Casimir bounds for Cu₁₀Cr₅ as a 15-site fragment of the face-centred cubic lattice

Sites 1, 2, 3, 4, 7, 9, 12, 13, 14, 15 are Cu²⁺ (s = 1/2); sites 5, 6, 8, 10, 11 are Cr³⁺ (s = 3/2). H = Σ J Sᵢ·Sⱼ over 24 bonds (model values, cm⁻¹):
J = −20 on 1–7, 2–9, 3–7, 4–9, 7–12, 7–14, 9–13, 9–15
J = 16 on 5–8, 6–8, 8–10, 8–11
J = 10 on 1–5, 2–6, 3–10, 4–11, 5–7, 5–12, 6–9, 6–13, 7–10, 9–11, 10–14, 11–15
Bound E₀, the lowest of its 1,048,576 energies, by splitting H into solvable pieces.

Bounds are rounded outwards (lower ones down, upper ones up). Gaps, the slack and its shares come from the printed numbers.

If H is a sum of pieces, E₀ is at least the sum of their lowest eigenvalues. S(A) sums the spins on the sites A, so S(A)² = Σ s(s+1) + 2Σ Sᵢ·Sⱼ. Two such spins of sizes a and b, coupled to c (written a ⊗ b → c), have S(A)·S(B) = [c(c+1) − a(a+1) − b(b+1)]/2. Images are under the 128 symmetries generated by (3 14), (4 15), (2 4)(6 11)(13 15) and (1 2)(3 4)(5 6)(7 9)(10 11)(12 13)(14 15).

Minimizing each bond, E₀ ≥ −12×10×(1/2)×(3/2 + 1) − 8×20×(1/2)×(1/2) − 4×16×(3/2)×(3/2 + 1) = −430. That would need S₈·S(5,6,10,11) = −4×3.75 = −15, below its minimum −10.5.

A star is a site with some of its neighbours. A linear program shares the couplings among stars:
  10 S₅·S(1,7,8,12) ≥ −10×(3/2)×(3 + 1) = −60; likewise S₆·S(2,8,9,13), S₁₀·S(3,7,8,14) and S₁₁·S(4,8,9,15)
  6 S₈·S(5,6,10,11) ≥ −6×(3/2)×(6 + 1) = −63
  −20 S₁·S₇ ≥ −20×(1/2)×(1/2) = −5; likewise S₂·S₉, S₃·S₇, S₄·S₉, S₇·S₁₂, S₇·S₁₄, S₉·S₁₃ and S₉·S₁₅
Pairs in several pieces get their full J: 10 + 6 = 16 on 5–8 (and pairs equivalent by symmetry). So E₀ ≥ −4×60 − 63 − 8×5 = −343. Triangles such as S(1,5,7)² gain nothing. Bicliques such as S(1,12)·S(5,7) gain nothing.

Any state's mean energy bounds E₀ from above. A collinear state with 5, 6, 10, 11 down satisfies every bond and gives −4×36 − 12×7.5 − 8×5 = −274. In a coupled state Sᵢ acts as gᵢS(A) (projection theorem), with g = 1 at first. Joining A to B adds the energy K times the product S(A)·S(B), where K = Σ J gᵢgⱼ over the bonds between them:
  Align S(1,2,3,4,7,9,12,13,14,15) to 5: g = 1/10, inner bonds −8×20×0.25 = −40.
  Align S(5,6,10,11) to 6: g = 1/4.
  S(5,6,10,11) with S₈, 6 ⊗ 3/2 → 9/2: product (24.75 − 42 − 3.75)/2 = −10.5, K = 4×16×(1/4) = 16, energy −168; g scales by (42 − 10.5)/24.75 = 14/11 and −3/11.
  S(1,2,3,4,7,9,12,13,14,15) with S(5,6,8,10,11), 5 ⊗ 9/2 → 1/2: product (0.75 − 30 − 24.75)/2 = −27, K = 12×10×(1/10)×(7/22) = 42/11, energy −1134/11.
So E₀ ≤ −40 − 168 − 1134/11 = −3422/11, with S = 1/2.

method | certified E₀ | relative gap to −323.47
24 bonds | ≥ −430.00 | 33%
+ 177 stars | ≥ −343.00 | 6.0%
+ 8 triangles | ≥ −343.00 | 6.0%
+ 6 bicliques | ≥ −343.00 | 6.0%
+ mixtures of S(A)², S(B)², S(A)·S(B) on pairs, ≤ 6 connected sites, stars or bicliques (0.2 s) | ≥ −343.00 | 6.0%
SDP, ⟨O†O⟩ ≥ 0 for O linear in the spins (16 moments, <0.1 s) | ≥ −561.25 | 74%
SDP, O quadratic (305 moments, 0.6 s) | ≥ −324.60 | 0.35%
collinear | ≤ −274.00 | 15%
coupled | ≤ −311.09 | 3.8%
matrix-product state (46 multiplets kept, S = 1/2, 1 s) | ≤ −323.47 | 0

Uncertified ⟨Sᵢ·Sⱼ⟩, averaged over images, in the matrix-product state (coupled state in brackets): −1.06 (−0.86) on 1–5, 0.24 (0.25) on 1–7, −0.94 (−0.86) on 5–7, −2.54 (−2.63) on 5–8. The last split's slack, −323.47 + 343 = 19.53, divides among its pieces by how far their means in that state (from unrounded correlations) exceed their minima:
piece | mean | minimum | share with images
10 S₅·S(1,7,8,12) | −55.92 | −60 | 84%
6 S₈·S(5,6,10,11) | −60.9 | −63 | 11%
−20 S₁·S₇ | −4.86 | −5 | 6%
Rounding makes the shares total 101%.